Rydberg blockade on a line of 20, at detuning Δ = 4

20 atoms are numbered along a line, and first and second neighbours are blockaded. No such pair may be doubly excited. In units of half the Rabi frequency, H = −Σ σˣᵢ − Δk on the allowed configurations, where k counts excited atoms and Δ = 4. Bound the lowest energy E₀.

Bounds, including those on Hψ/ψ, ⟨k⟩ and the cliques' levels, are rounded outwards (lower ones down, upper ones up). Widths come from the printed bounds.

Keeping the blockade only inside the cliques {1,2,3}, {4,5,6}, {7,8,9}, {10,11,12}, {13,14,15}, {16,17,18}, {19,20} enlarges the space, which can only lower the energy. Each clique is then a superatom whose drive grows as √size, with lowest level −(4 + √(16 + 4×3))/2 > −4.646 and −(4 + √(16 + 4×2))/2 > −4.45, so E₀ ≥ −6×4.646 − 4.45 = −32.326.

Off-diagonal elements are ≤ 0, so E₀ ≥ min Hψ/ψ for any ψ > 0 (Barta). The N(k) configurations with k excitations leave at most F(k) atoms free to be excited. Take ψ = 1.6ᵏ. Then Hψ/ψ (last column) is lowest for an excited set that leaves the most free:
k | N | such a set | its free atoms | F | −k/1.6 − 4k − 1.6F ≥
0 | 1 | {} | {1…20} | 20 | −32
1 | 20 | {1} | {4…20} | 17 | −31.83
2 | 153 | {1,4} | {7…20} | 14 | −31.65
3 | 560 | {1,4,7} | {10…20} | 11 | −31.48
4 | 1001 | {1,4,7,10} | {13…20} | 8 | −31.3
5 | 792 | {1,4,7,10,13} | {16…20} | 5 | −31.13
6 | 210 | {1,4,7,10,13,16} | {19,20} | 2 | −30.95
7 | 8 | {1,4,7,10,13,16,19} | {} | 0 | −32.38
So this ψ gives E₀ ≥ −32.38. From above, ψ = 13ᵏ weights the rows by N×169ᵏ, mostly k = 6 (13.4%) and k = 7 (86.3%). The unrounded weights give ⟨k⟩ ≥ 6.859, so E₀ ≤ −(4 + 2/13)⟨k⟩ ≤ −28.49.

Now let ψ be any function of k. Barta gives E₀ ≥ −31.53 if every ratio r(k) = ψ(k+1)/ψ(k) has F(k)r(k) ≤ 31.53 − 4k − k/r(k−1). Rounding each down:
  r(0) = 31.53/20 → 1.576
  r(1) = (31.53 − 4 − 1/1.576)/17 → 1.582
  r(2) = (31.53 − 8 − 2/1.582)/14 → 1.59
  r(3) = (31.53 − 12 − 3/1.59)/11 → 1.603
  r(4) = (31.53 − 16 − 4/1.603)/8 → 1.629
  r(5) = (31.53 − 20 − 5/1.629)/5 → 1.692
  r(6) = (31.53 − 24 − 6/1.692)/2 → 1.991
and finally 31.53 − 28 − 7/1.991 ≈ 0.014 ≥ 0. This is a tridiagonal eigenproblem with squared off-diagonals (k+1)F(k) = 20, 34, 42, 44, 40, 30, 14. Rayleigh's upper bound replaces F(k) by its mean (k+1)N(k+1)/N(k), giving 20, 2²×153/20 ≈ 30.6, 3²×560/153 ≈ 32.9, 4²×1001/560 ≈ 28.6, 5²×792/1001 ≈ 19.8, 6²×210/792 ≈ 9.55, 7²×8/210 ≈ 1.87.

Or each excited atom brings its own factor:
atoms | neighbours | factor | true occupation ≈
1, 20 | 1: {2,3} | 1.92 | 0.92
2, 19 | 2: {1,3,4} | 1.92 | 0.03
3, 18 | 3: {1,2,4,5} | 0.79 | 0.0002
4, 17 | 4: {2,3,5,6} | 1.92 | 0.82
5, 16 | 5: {3,4,6,7} | 1.92 | 0.11
6, 15 | 6: {4,5,7,8} | 0.79 | 0.0003
7, 14 | 7: {5,6,8,9} | 1.92 | 0.66
8, 13 | 8: {6,7,9,10} | 1.92 | 0.27
9, 12 | 9: {7,8,10,11} | 0.79 | 0.0003
10, 11 | 10: {8,9,11,12} | 1.92 | 0.46
Of the 2745 configurations, none is worse than the first of these three:
  {1,4,7,10,13,16,19} excited, none free: −28 − 7/1.92 ≥ −31.646
  {1,4,7,10,13,16,20} excited, none free: −28 − 7/1.92 ≥ −31.646
  {1,4,7,10,13,17,20} excited, none free: −28 − 7/1.92 ≥ −31.646
So E₀ ≥ −31.646, against −32.38 with one factor.

Barta's and Rayleigh's bounds, each optimized separately, with parameters counted after symmetry and widths relative to the 2.0818 that driving provably gains below −28:
  ψ(k), from the two tridiagonal eigenvalues (7 parameters): [−31.5231, −28.5886], 141%
  a factor per excited atom (10 parameters): [−31.6395, −29.9761], 80%
  × a function of k (16 parameters): [−31.2114, −29.9768], 59%
  × a factor per free atom (25 parameters, 0.3 s): [−30.2240, −30.0581], 8.0%
  × pair factors at distance 2 in the blockade graph (33 parameters, 0.6 s): [−30.1232, −30.0589], 3.1%
  eigenvector (all 2745 configurations): [−30.0819, −30.0818]

Eigenvectors also give E₀ ≥ −28.4547 at Δ = 3.75 and −31.7216 at 4.25. By concavity in Δ, the ground state's ⟨k⟩ lies between 4(30.0818 − 28.4547) = 6.5084 and 4(31.7216 − 30.0818) = 6.5592. So a measurement finds one of the 8 maximum independent sets with probability ≥ ⟨k⟩ − 6 ≥ 0.5084 (numerically 0.62).